Handy–Bessis bounds for the potential 0.5x⁶ + x⁴ on x > 0

A particle is held in x > 0 by a hard wall, where ψ = 0. It has H = p² + V, with V = 0.5x⁶ + x⁴ and ħ = 2m = 1. Bound the lowest level, E₀.

Bounds, including derived ones, are rounded outwards (lower ones down, upper ones up). Widths come from the printed numbers.

The lowest state has no node, so μₜ = ∫xᵗψ dx are the moments of a positive measure. For a test function h, (H − E)h = R with
  R = −h″ + (0.5x⁶ + x⁴ − E)h.
At E = E₀, ∫Rψ dx = −σh(0), where σ = |ψ′| at x = 0. Taking h = xᵗ gives
  0.5μₜ₊₆ + μₜ₊₄ − Eμₜ − t(t − 1)μₜ₋₂ + σδₜ₀ = 0
With μ₀ = 1, in terms of E, μ₁, μ₂, μ₃, μ₄, μ₅ and μ₆,
  σ = E − μ₄ − 0.5μ₆
  μ₇ = 2Eμ₁ − 2μ₅
  μ₈ = 4 + 2Eμ₂ − 2μ₆
  μ₉ = 12μ₁ − 4Eμ₁ + 2Eμ₃ + 4μ₅

Their Hankel matrix must be positive, also when weighted by x. For instance,
  μ₅μ₇ − μ₆² = 2Eμ₁μ₅ − 2μ₅² − μ₆² ≥ 0
  μ₆μ₈ − μ₇² = 4μ₆ − 4E²μ₁² + 8Eμ₁μ₅ + 2Eμ₂μ₆ − 4μ₅² − 2μ₆² ≥ 0
Where that fails, some h has R > 0 and is not negative at a wall, which the integral above forbids at E₀. At E = 3.7,
  h = x⁴ − 2x³ − 2x² + 4.64x + 0.03
  h″ = 12x² − 12x − 4
  R = 0.5x¹⁰ − x⁹ + 0.32x⁷ − 1.985x⁶ + 4.64x⁵ − 3.67x⁴ + 7.4x³ − 4.6x² − 5.168x + 3.889
R is positive for x > 0, with minimum 0.076 at x ≈ 0.827. As h > 0 too, the local energy E + R/h exceeds E, and E₀ > 3.7 (Barta).
At E = 4.8,
  h = x⁶ − 3.6x⁵ + 9.6x³ − 1.8x² − 9x + 0.01
  h″ = 30x⁴ − 72x³ + 57.6x − 3.6
  R = 0.5x¹² − 1.8x¹¹ + x¹⁰ + 1.2x⁹ − 0.9x⁸ + 5.1x⁷ − 6.595x⁶ + 8.28x⁵ − 29.99x⁴ + 25.92x³ + 8.64x² − 14.4x + 3.552
R is positive for x > 0, with minimum 0.064 at x ≈ 0.473. Here h(0) = 0.01, and h changes sign at x ≈ 0.00111 and 1.82. Kept only where h < 0, so that hR < 0, the test function is a trial state of energy below E, so E₀ < 4.8.
The table has the best bounds found as more moments are used, each with an exactly checked h. Diagonalization guides the search for E. The interval's width is relative to the first excitation energy, E₁ − E₀ ≈ 10.3.

moments up to | matrix size | E₀ | width | seconds
x⁶ | 4 | ≥ −0.1 | — | 0.02
x⁸ | 5 | ≥ −0.1 | — | 0.02
x¹⁰ | 6 | ≥ 3.9 | — | 0.03
x¹² | 7 | [4.0, 4.72] | 0.070 | 0.03
x¹⁴ | 8 | [4.542, 4.71] | 0.016 | 0.04
x¹⁶ | 9 | [4.543, 4.576] | 0.0032 | 0.05
x²⁰ | 11 | [4.5684, 4.56972] | 1.3×10⁻⁴ | 0.07
x²⁴ | 13 | [4.569319, 4.569364] | 4.4×10⁻⁶ | 0.1
x²⁸ | 15 | [4.5693392, 4.5693412] | 1.9×10⁻⁷ | 0.1

With moments up to x¹²: without the matrix weighted by x, only E₀ ≥ 1.0 is found. Any positive factor may multiply both the measure and the test function, which changes the recursion. With moments up to x¹², and factors scaled to the diagonalized state's size:

factor | E₀ | width
exp(−0.8x) | [4.25, 4.93] | 0.066
exp(−2x) | [4.39, 5.6] | 0.12
exp(−5x) | [3.9, 5.6] | 0.17
exp(−0.4x²) | [4.44, 4.81] | 0.036
exp(−x²) | [4.45, 4.68] | 0.022
exp(−3x²) | [−6.8, 6.4] | 1.3

With the factor exp(−x²),
  R = −h″ + 4xh′ + (0.5x⁶ + x⁴ − 4x² + 2 − E)h
  0.5μₜ₊₆ + μₜ₊₄ − 4μₜ₊₂ + [2(2t + 1) − E]μₜ − t(t − 1)μₜ₋₂ + σδₜ₀ = 0
At E = 4.4,
  h = x⁶ − 4x⁵ + 3x⁴ + 1.3x³ − 0.6x² + 7x + 0.01
  h′ = 6x⁵ − 20x⁴ + 12x³ + 3.9x² − 1.2x + 7
  h″ = 30x⁴ − 80x³ + 36x² + 7.8x − 1.2
  R = 0.5x¹² − 2x¹¹ + 2.5x¹⁰ − 3.35x⁹ − 1.3x⁸ + 20.8x⁷ + 9.005x⁶ − 68.6x⁵ + 13.21x⁴ + 64.48x³ − 39.4x² + 3.4x + 1.176
R is positive for x > 0, with minimum 0.027 at x ≈ 0.450. Also h > 0, so E₀ > 4.4.
At E = 4.7,
  h = x⁶ + 200x⁵ − 100x⁴ − 190x³ − 10x² − 1000x + 0.6
  h′ = 6x⁵ + 1000x⁴ − 400x³ − 570x² − 20x − 1000
  h″ = 30x⁴ + 4000x³ − 1200x² − 1140x − 20
  R = 0.5x¹² + 100x¹¹ − 49x¹⁰ + 105x⁹ − 109x⁸ − 1490x⁷ + 411.6x⁶ + 3220x⁵ − 1319.4x⁴ − 1767x³ + 1144.6x² − 160x + 18.38
R is positive for x > 0, with minimum 7.7 at x ≈ 0.646. Here h(0) = 0.6, and h changes sign at x ≈ 6.00×10⁻⁴ and 1.83, so E₀ < 4.7.

moments up to | E₀ with this factor | width | seconds
x⁶ | ≥ −0.6 | — | 0.02
x⁸ | ≥ 1.9 | — | 0.1
x¹⁰ | [3.7, 4.89] | 0.12 | 0.03
x¹² | [4.45, 4.68] | 0.022 | 0.03
x¹⁴ | [4.557, 4.605] | 0.0047 | 0.04
x¹⁶ | [4.562, 4.5706] | 8.3×10⁻⁴ | 0.04
x²⁰ | [4.56921, 4.56947] | 2.5×10⁻⁵ | 0.07
x²⁴ | [4.5693383, 4.569348] | 9.4×10⁻⁷ | 0.1
x²⁸ | [4.5693398, 4.5693402] | 3.9×10⁻⁸ | 0.1

E₀ is concave in the coefficient of x⁴ in V, with slope ⟨x⁴⟩. The same method gives E₀ ≥ 4.324386 at 0.7 and E₀ ≥ 4.794524 at 1.3. The chords to E₀ ≤ 4.5693402 at 1 put ⟨x⁴⟩ in [0.750, 0.817], and diagonalization gives 0.781.

Let E* be the lowest level for V = 0.5x⁶ + 0.5x⁴. With test functions exp(−x²) h,
  R = −h″ + 4xh′ + (0.5x⁶ + 0.5x⁴ − 4x² + 2 − E)h
  0.5μₜ₊₆ + 0.5μₜ₊₄ − 4μₜ₊₂ + [2(2t + 1) − E]μₜ − t(t − 1)μₜ₋₂ + σδₜ₀ = 0
  σ = −2 + E + 4μ₂ − 0.5μ₄ − 0.5μ₆
  μ₇ = −12μ₁ + 2Eμ₁ + 8μ₃ − μ₅
  μ₈ = 4 − 20μ₂ + 2Eμ₂ + 8μ₄ − μ₆
At E = 3.9,
  h = x⁶ − 5x⁵ + 5x⁴ + 2x³ − 0.2x² + 11.4x + 0.05
  h′ = 6x⁵ − 25x⁴ + 20x³ + 6x² − 0.4x + 11.4
  h″ = 30x⁴ − 100x³ + 60x² + 12x − 0.4
  R = 0.5x¹² − 2.5x¹¹ + 3x¹⁰ − 1.5x⁹ − 1.6x⁸ + 26.7x⁷ + 2.025x⁶ − 92.8x⁵ + 41.325x⁴ + 74.6x³ − 61.42x² + 11.94x + 0.305
R is positive for x > 0, with minimum 0.13 at x ≈ 0.458. Also h > 0, so E* > 3.9.
At E = 4.8,
  h = x⁴ − 1.4x³ − 0.3x² − 2x + 0.01
  h′ = 4x³ − 4.2x² − 0.6x − 2
  h″ = 12x² − 8.4x − 0.6
  R = 0.5x¹⁰ − 0.7x⁹ + 0.35x⁸ − 1.7x⁷ − 4.145x⁶ + 4.6x⁵ + 14.405x⁴ − 4.88x³ − 13.6x² + 6x + 0.572
R is positive for x > 0, with minimum 0.041 at x ≈ 0.716. Here h(0) = 0.01, and h changes sign at x ≈ 0.00500 and 2.03, so E* < 4.8.
Moments up to x²⁸ put E* in [4.1480013, 4.1480018], and E* − E₀ in [−0.4213389, −0.4213380].